Partition function of an Ising spin glass on a small-world ring

Spins σ = ±1 on sites a to n have H = −ΣJσσ′ over 21 bonds.
J = 1: ab, bc, cd, cn, dm, ef, eg, fg, ij, jk, kl
J = −1: gk, hi, mn
J = 3: ai, an, gh, hm, lm
J = −3: de, ek
Bound ln Z at kT = 4.

Bounds are rounded outwards (lower ones down, upper ones up), and the gaps between them come from the printed numbers.

As a trial state, keep only the tree ab, ai, an, cn, de, eg, ek, fg, gh, hi, hm, jk, lm. Correlations multiply along it, with t₁ = tanh(1/4) = 0.2449 and t₃ = tanh(3/4) = 0.6351, so the other bonds' J⟨σσ⟩ are: bc via an, t₁²t₃; cd via naihge, t₁³t₃⁴; dm via egh, −t₁t₃³; ef via g, t₁²; gk via e, t₁t₃; ij via hgek, t₁³t₃²; kl via eghm, −t₁t₃⁴; mn via hia, t₁t₃³. Gibbs–Bogoliubov adds (t₁² + t₁t₃ + t₁²t₃ + t₁³t₃² − t₁t₃⁴ + t₁³t₃⁴)/T to 14 ln 2 + 6 ln cosh(1/4) + 7 ln cosh(3/4), so ln Z ≥ 11.753. Retuning the tree's correlations gives 11.773, with eg moving most, to 0.40.

If a random tree contains each bond with probability ρ, then H is the mean of tree models with couplings J/ρ, and convexity bounds ln Z from above. With the two trees
ab, ai, an, cd, dm, ek, fg, gh, gk, hm, jk, kl, mn
ai, an, bc, cn, de, ef, eg, ek, gh, hi, hm, ij, lm
equally likely, ln Z ≤ 14 ln 2 + 7 ln cosh(1/2) + 5 ln cosh(3/4) + ln cosh(3/2) ≤ 12.692. Weighting all spanning trees by Π|J| makes ρ = |J| times the effective resistance: it runs from about 0.33 on eg to about 0.84 on ai. The unrounded values give 12.731.

Any n sites can hold Σρ ≤ n − 1, and within that limit the best ρ evens out |J|/ρ. Taking the densest part each time, and then contracting it, gives the bonds among d, e, g, h, k, l, m, with Σ|J| = 19 for six tree bonds; then ai, an, with Σ|J| = 6 for two tree bonds; then the rest, with Σ|J| = 10 for five tree bonds. So ln Z ≤ 14 ln 2 + 6 ln cosh(19/24) + 2 ln cosh(3/4) + 5 ln cosh(1/2) ≤ 12.533, whatever the signs.

Splitting Z by the relative signs of some spins merges them into one, which feels the sum of their fields. Each line bounds one branch's ln Z with its own best ρ, after any constant ΣJσσ′/T among the merged spins.
c = m: field b + 2d + 3h + 3l; 13 ln 2 + 6 ln cosh(5/6) + 2 ln cosh(3/4) + ln cosh(1/2) + 3 ln cosh(5/12) ≤ 11.7800
c = −m: field b − 3h − 3l + 2n; 13 ln 2 + 9 ln cosh(3/4) + 3 ln cosh(1/2) ≤ 11.6957
c = m = g: field b + 2d + e + f + 6h − k + 3l; 12 ln 2 + ln cosh(3/2) + 4 ln cosh(7/8) + 2 ln cosh(3/4) + ln cosh(1/2) + 3 ln cosh(5/12) ≤ 11.432
c = m = −g: field b + 2d − e − f + k + 3l; 12 ln 2 + 4 ln cosh(7/8) + 2 ln cosh(3/4) + ln cosh(1/2) + 3 ln cosh(1/3) + ln cosh(1/4) ≤ 10.518
c = −m = g: field b + e + f − k − 3l + 2n; 12 ln 2 + 6 ln cosh(3/4) + 4 ln cosh(1/2) + ln cosh(1/4) ≤ 10.379
c = −m = −g: field b − e − f − 6h + k − 3l + 2n; 12 ln 2 + ln cosh(3/2) + 7 ln cosh(3/4) + 3 ln cosh(1/2) ≤ 11.342
The table sums Z over these branches and those of further splits, giving each its own retuned tree for the lower bound. The spins are picked greedily for the upper bound, in an untimed search. Gaps are relative to ln Z − 14 ln 2, which by enumeration is 2.285.
spins merged | ln Z ≥ | ln Z ≤ | gap | time
cm | 11.811 | 12.432 | 27% | 0.1 s
cmg | 11.862 | 12.412 | 24% | 0.2 s
cmgl | 11.883 | 12.237 | 15% | 0.4 s
cmgle | 11.930 | 12.100 | 7.4% | 0.6 s
cmgled | 11.930 | 12.100 | 7.4% | 1 s
cmgledf | 11.930 | 12.100 | 7.4% | 2 s
cmgledfk | 11.932 | 12.100 | 7.4% | 4 s

Of two rings of 3 bonds, none is frustrated; of three rings of 4 bonds, cdmn is frustrated. Enumeration gives the levels −31 (×2), −27 (×10), −25 (×24), −23 (×58), … and ln Z = 11.989. Bethe's choice ρ = 1 gives 11.945. At other temperatures, without branching, ln Z is bounded as follows.
T | tree ≥ | exact | reweighted ≤
16 | 9.83 | 9.85 | 9.90
8 | 10.24 | 10.30 | 10.46
2 | 17.10 | 17.46 | 19.18
1 | 31.79 | 31.82 | 35.80